Lehmann's and Ritz's bounds from two functions for a well between two plateaus

(a) A particle on the line has H = −d²/dx² + V with V = 9 tanh⁴x + 8 tanh²x − tanh x (ħ²/2m = 1). E₀ < E₁ < … are its levels. Enclose E₀ and E₁ with 2 × 2 matrices.
(b) As in (a), with V = 9 tanh⁴x + 12 tanh²x − tanh x.

Bounds, including those on roots, are rounded outwards (lower ones down, upper ones up). Percentage gaps come from the rounded numbers as printed.

(a) Put t = tanh x ∈ (−1, 1), so that t′ = 1 − t² and V = 9t⁴ + 8t² − t, which tends to 18 on the left and 16 on the right.

Let E₂ mean the edge of the continuum if there is no third level. The Rosen–Morse potential V₀ = 20t² − t has levels eₙ = 20 − (4 − n)² − (1/4)/(4 − n)² while 4 − n > √2/2, and a continuum from 19. Since
  V − V₀ + 4 = 9t⁴ − 12t² + 4 = 9(t² − 2/3)² ≥ 0
min–max gives E₂ ≥ 255/16 − 4 = 191/16 > 47/4.

Put K = H − 47/4, and take χ₁ = φ = (sech x)^(5/2) and χ₂ = tφ. Then Kχ₁ = (9t⁴ − 3t²/4 − t − 37/4)φ and Kχ₂ = (9t⁵ − 31t³/4 − t² − 9t/4)φ. Averaging over the normalized φ², (n + 5)⟨tⁿ⁺¹⟩ = n⟨tⁿ⁻¹⟩, so ⟨t⟩ = 0, ⟨t²⟩ = 1/6, ⟨t³⟩ = 0, ⟨t⁴⟩ = 1/16, ⟨t⁵⟩ = 0, ⟨t⁶⟩ = 1/32, ⟨t⁷⟩ = 0, ⟨t⁸⟩ = 7/384, ⟨t⁹⟩ = 0 and ⟨t¹⁰⟩ = 3/256. Then
  A₁₁ = (χ₁, Kχ₁) = ⟨9t⁴ − 3t²/4 − t − 37/4⟩ = 9/16 − 1/8 − 37/4 = −141/16
  A₁₂ = (χ₁, Kχ₂) = ⟨9t⁵ − 31t³/4 − t² − 9t/4⟩ = −1/6
  A₂₂ = (χ₂, Kχ₂) = ⟨9t⁶ − 31t⁴/4 − t³ − 9t²/4⟩ = 9/32 − 31/64 − 3/8 = −37/64
  B₁₁ = (Kχ₁, Kχ₁) = ⟨81t⁸ − 27t⁶/2 − 18t⁵ − 2655t⁴/16 + 3t³/2 + 119t²/8 + 37t/2 + 1369/16⟩ = 189/128 − 27/64 − 2655/256 + 119/48 + 1369/16 = 60461/768
  B₁₂ = (Kχ₁, Kχ₂) = ⟨81t⁹ − 153t⁷/2 − 18t⁶ − 1563t⁵/16 + 17t⁴/2 + 595t³/8 + 23t²/2 + 333t/16⟩ = −9/16 + 17/32 + 23/12 = 181/96
  B₂₂ = (Kχ₂, Kχ₂) = ⟨81t¹⁰ − 279t⁸/2 − 18t⁷ + 313t⁶/16 + 31t⁵/2 + 287t⁴/8 + 9t³/2 + 81t²/16⟩ = 243/256 − 651/256 + 313/512 + 287/128 + 27/32 = 1077/512
and the overlaps are S = [[1, 0], [0, 1/6]]. A is negative definite, with determinant 46697/9216.

Write E = 47/4 − s. Ritz's det(A + sS) = 0 is 1536s² − 18864s + 46697 = 0, with roots of at least 8.843 and 3.437. Lehmann's det(B + sA) = 0 is 5977216s² − 74815400s + 191156083 = 0, with roots of at most 8.94 and 3.578. The latter is Ritz's method for 1/K on the vectors Kχ, and gives lower bounds on E₀ and E₁, since K has no third negative level.

So 2.810 ≤ E₀ ≤ 2.907 and 8.172 ≤ E₁ ≤ 8.313, gaps of 1.8% and 2.6% of the numerical spacing. The uncertified numerical values are 2.8233 and 8.2424.

(b) Put t = tanh x ∈ (−1, 1), so that t′ = 1 − t² and V = 9t⁴ + 12t² − t, which tends to 22 on the left and 20 on the right.

The Rosen–Morse potential V₀ = 20t² − t has levels eₙ = 20 − (4 − n)² − (1/4)/(4 − n)² while 4 − n > √2/2, and a continuum from 19. Since
  V − V₀ + 16/9 = 9t⁴ − 8t² + 16/9 = 9(t² − 4/9)² ≥ 0
min–max gives E₂ ≥ 255/16 − 16/9 = 2039/144 > 14.

Put K = H − 14, and take χ₁ = φ = e^(x/2) sech³x and χ₂ = tφ. Then Kχ₁ = (9t⁴ + 2t − 45/4)φ and Kχ₂ = (9t⁵ − 8t³ + 3t² − 13t/4 − 1)φ. Averaging over the normalized φ², (n + 6)⟨tⁿ⁺¹⟩ = n⟨tⁿ⁻¹⟩ + ⟨tⁿ⟩, so ⟨t⟩ = 1/6, ⟨t²⟩ = 1/6, ⟨t³⟩ = 1/16, ⟨t⁴⟩ = 1/16, ⟨t⁵⟩ = 1/32, ⟨t⁶⟩ = 1/32, ⟨t⁷⟩ = 7/384, ⟨t⁸⟩ = 7/384, ⟨t⁹⟩ = 3/256 and ⟨t¹⁰⟩ = 3/256. Then
  A₁₁ = (χ₁, Kχ₁) = ⟨9t⁴ + 2t − 45/4⟩ = 9/16 + 1/3 − 45/4 = −497/48
  A₁₂ = (χ₁, Kχ₂) = ⟨9t⁵ − 8t³ + 3t² − 13t/4 − 1⟩ = 9/32 − 1/2 + 1/2 − 13/24 − 1 = −121/96
  A₂₂ = (χ₂, Kχ₂) = ⟨9t⁶ − 8t⁴ + 3t³ − 13t²/4 − t⟩ = 9/32 − 1/2 + 3/16 − 13/24 − 1/6 = −71/96
  B₁₁ = (Kχ₁, Kχ₁) = ⟨81t⁸ + 36t⁵ − 405t⁴/2 + 4t² − 45t + 2025/16⟩ = 189/128 + 9/8 − 405/32 + 2/3 − 15/2 + 2025/16 = 42115/384
  B₁₂ = (Kχ₁, Kχ₂) = ⟨81t⁹ − 72t⁷ + 45t⁶ − 261t⁵/2 − 25t⁴ + 96t³ − 161t²/4 + 553t/16 + 45/4⟩ = 243/256 − 21/16 + 45/32 − 261/64 − 25/16 + 6 − 161/24 + 553/96 + 45/4 = 8989/768
  B₂₂ = (Kχ₂, Kχ₂) = ⟨81t¹⁰ − 144t⁸ + 54t⁷ + 11t⁶/2 − 66t⁵ + 61t⁴ − 7t³/2 + 73t²/16 + 13t/2 + 1⟩ = 243/256 − 21/8 + 63/64 + 11/64 − 33/16 + 61/16 − 7/32 + 73/96 + 13/12 + 1 = 987/256
and the overlaps are S = [[1, 1/6], [1/6, 1/6]]. A is negative definite, with determinant 55933/9216.

Write E = 14 − s. Ritz's det(A + sS) = 0 is 1280s² − 18848s + 55933 = 0, with roots of at least 10.604 and 4.12. Lehmann's det(B + sA) = 0 is 3579712s² − 53985808s + 168602909 = 0, with roots of at most 10.665 and 4.417.

So 3.335 ≤ E₀ ≤ 3.396 and 9.583 ≤ E₁ ≤ 9.880, gaps of 0.97% and 4.7% of the numerical spacing. The uncertified numerical values are 3.3447 and 9.6657.